One electron in Be₂H₄¹¹⁺, with neighbouring nuclei 1.2 bohr apart

Nuclei of charges 4, 4, 1, 1, 1 and 1 are fixed at the corners ±x, ±y and ±z of a regular octahedron of edge 1.2 bohr. In atomic units and in the continuum, an electron has h = −∇²/2 − Σ Zₖ/rₖ. Bound its lowest level E.

Final and intermediate bounds are rounded outwards (lower ones down, upper ones up), with their coefficients rounded in the safe direction and distances between nuclei down. Gaps come from the printed bounds.

1. The united atom. With kinetic shares 1/3, 1/3, 1/12, 1/12, 1/12, 1/12, h is an average of atoms of charge 12, so E ≥ −12²/2 = −72.

2. One function on each nucleus. With K = (κ² − ∇²)/2, each 1/rₖ is K/κ on e^(−κrₖ) and at most K/(2κ) on its K-orthogonal complement (Coulomb Sturmians). In K's inner product their normalized overlap is S = (1 + κd)e^(−κd) at distance d. So h's nth level is at least −κ²/2 if Σ Zₖ + λₙ ≤ 2κ, where λₙ is the nth largest eigenvalue of SₖₗZₗ.
At κ = 8.01, S is at most 0.0008 (d = 1.2) and 0.0001 (d = 1.2√2), and λ₁ is at most the largest row sum with the weights 1, 1, 0.01, 0.01, 0.01, 0.01:
nuclei 1 and 2: 4 + 0.04·0.0008 + 4·0.0001 ≤ 4.001
nuclei 3, 4, 5 and 6: 1 + (8.02·0.0008 + 0.01·0.0001)/0.01 ≤ 1.642
As 12 + 4.001 ≤ 2·8.01, E ≥ −8.01²/2 ≥ −32.09.

3. A ball around each nucleus. For any vector field F, −∇² ≥ div F − F². Take F outward, of size Z(1 − x²) with x = r/a, in disjoint balls of radius a, and zero outside. In a ball that leaves the potential −W, with W ≤ Z²(1 − x²)²/2 + 2Zx/a + Σ Zₖ/(dₖ − ax), summed over the other nuclei at distances dₖ. That sum is convex, so it lies below its chord. The resulting quartic is convex for x ≥ 0.6, and below that x² − x⁴/2 ≥ 0.82x². Outside the balls the attraction is harmonic, so it peaks on a surface, where it's below W. Hence E ≥ −max W.
Nuclei 1 and 2, a = 0.66: the chord runs from 4/1.2 + 4/1.697 ≤ 5.691 to 4/0.54 + 4/1.037 ≤ 11.27, so
W ≤ 13.691 + 17.71x − 16x² + 8x⁴ ≤ max(13.691 + 0.6·17.71 − 0.36·13.12, 23.401) ≤ 23.41.
Nuclei 3, 4, 5 and 6, a = 0.54: the chord runs from 10/1.2 + 1/1.697 ≤ 8.923 to 10/0.66 + 1/1.157 ≤ 16.02, so
W ≤ 9.423 + 10.81x − x² + x⁴/2 ≤ max(9.423 + 0.6·10.81 − 0.36·0.82, 19.733) ≤ 19.74.
So E ≥ −23.41.

4. A trial state. Put e^(−s) at nucleus 1, with s = 4r. Its kinetic energy is (1/2)·4², and its potential is 4·v(s), with v = 1/s − (1/s + 1)e^(−2s).
Charge 4 at the centre: v = 1.
Charge 4 at distance 1.2: s = 4.8 and v ≥ 0.20825.
Charge 4 at distance 1.2√2: s ≤ 6.7883 and v ≥ 0.14731.
So E ≤ (1/2)·4² − 4·(4 + 4·0.20825 + 4·0.14731) ≤ −13.68.

Result: −23.41 ≤ E ≤ −13.68. Relative to the trial state's total binding, 13.68, the gaps are 426% (united atom), 135% (Sturmians) and 71.1% (balls). The nuclei repel by 36/1.2 + 18/(1.2√2) ≥ 40.60, so the total is at least 17.19, above the −8 of separated nuclei.

Second case. Nuclei of charges 4, 4, 1, 1, 1 and 1 are fixed at the corners ±x, ±y and ±z of a regular octahedron of edge 2 bohr.

1. The united atom. As in the last case.

2. A ball around each nucleus.
Nuclei 1 and 2, a = 1.1: the chord runs from 4/2 + 4/2.828 ≤ 3.415 to 4/0.9 + 4/1.728 ≤ 6.760, so
W ≤ 11.415 + 10.62x − 16x² + 8x⁴ ≤ max(11.415 + 10.62²/(4·13.12), 14.035) ≤ 14.04.
Nuclei 3, 4, 5 and 6, a = 0.9: the chord runs from 10/2 + 1/2.828 ≤ 5.354 to 10/1.1 + 1/1.928 ≤ 9.610, so
W ≤ 5.854 + 6.479x − x² + x⁴/2 ≤ max(5.854 + 0.6·6.479 − 0.36·0.82, 11.833) ≤ 11.84.
So E ≥ −14.04.

3. A trial state. Put e^(−s) at nucleus 1, with s = 4r. Its kinetic energy is (1/2)·4², and its potential is 4·v(s), with v = 1/s − (1/s + 1)e^(−2s).
Charge 4 at the centre: v = 1.
Charge 4 at distance 2: s = 8 and v ≥ 0.12499.
Charge 4 at distance 2√2: s ≤ 11.314 and v ≥ 0.088386.
So E ≤ (1/2)·4² − 4·(4 + 4·0.12499 + 4·0.088386) ≤ −11.41.

Result: −14.04 ≤ E ≤ −11.41. Relative to the trial state's total binding, 11.41, the gaps are 531% (united atom) and 23.0% (balls). The nuclei repel by 36/2 + 18/(2√2) ≥ 24.36, so the total is at least 10.32, above the −8 of separated nuclei.

Third case. Nuclei of charges 4, 4, 1, 1, 1 and 1 are fixed at the corners ±x, ±y and ±z of a regular octahedron of edge 3 bohr.

1. The united atom. As in the last case.

2. A ball around each nucleus.
Nuclei 1 and 2, a = 1.65: the chord runs from 4/3 + 4/4.242 ≤ 2.277 to 4/1.35 + 4/2.592 ≤ 4.507, so
W ≤ 10.277 + 7.079x − 16x² + 8x⁴ ≤ max(10.277 + 7.079²/(4·13.12), 9.356) ≤ 11.24.
Nuclei 3, 4, 5 and 6, a = 1.35: the chord runs from 10/3 + 1/4.242 ≤ 3.570 to 10/1.65 + 1/2.892 ≤ 6.407, so
W ≤ 4.07 + 4.319x − x² + x⁴/2 ≤ max(4.07 + 0.6·4.319 − 0.36·0.82, 7.889) ≤ 7.89.
So E ≥ −11.24.

3. A trial state. Put e^(−s) at nucleus 1, with s = 4r. Its kinetic energy is (1/2)·4², and its potential is 4·v(s), with v = 1/s − (1/s + 1)e^(−2s).
Charge 4 at the centre: v = 1.
Charge 4 at distance 3: s = 12 and v ≥ 0.083333.
Charge 4 at distance 3√2: s ≤ 16.971 and v ≥ 0.058924.
So E ≤ (1/2)·4² − 4·(4 + 4·0.083333 + 4·0.058924) ≤ −10.27.

Result: −11.24 ≤ E ≤ −10.27. Relative to the trial state's total binding, 10.27, the gaps are 601% (united atom) and 9.4% (balls). The nuclei repel by 36/3 + 18/(3√2) ≥ 16.24, so the total is at least 5, above the −8 of separated nuclei.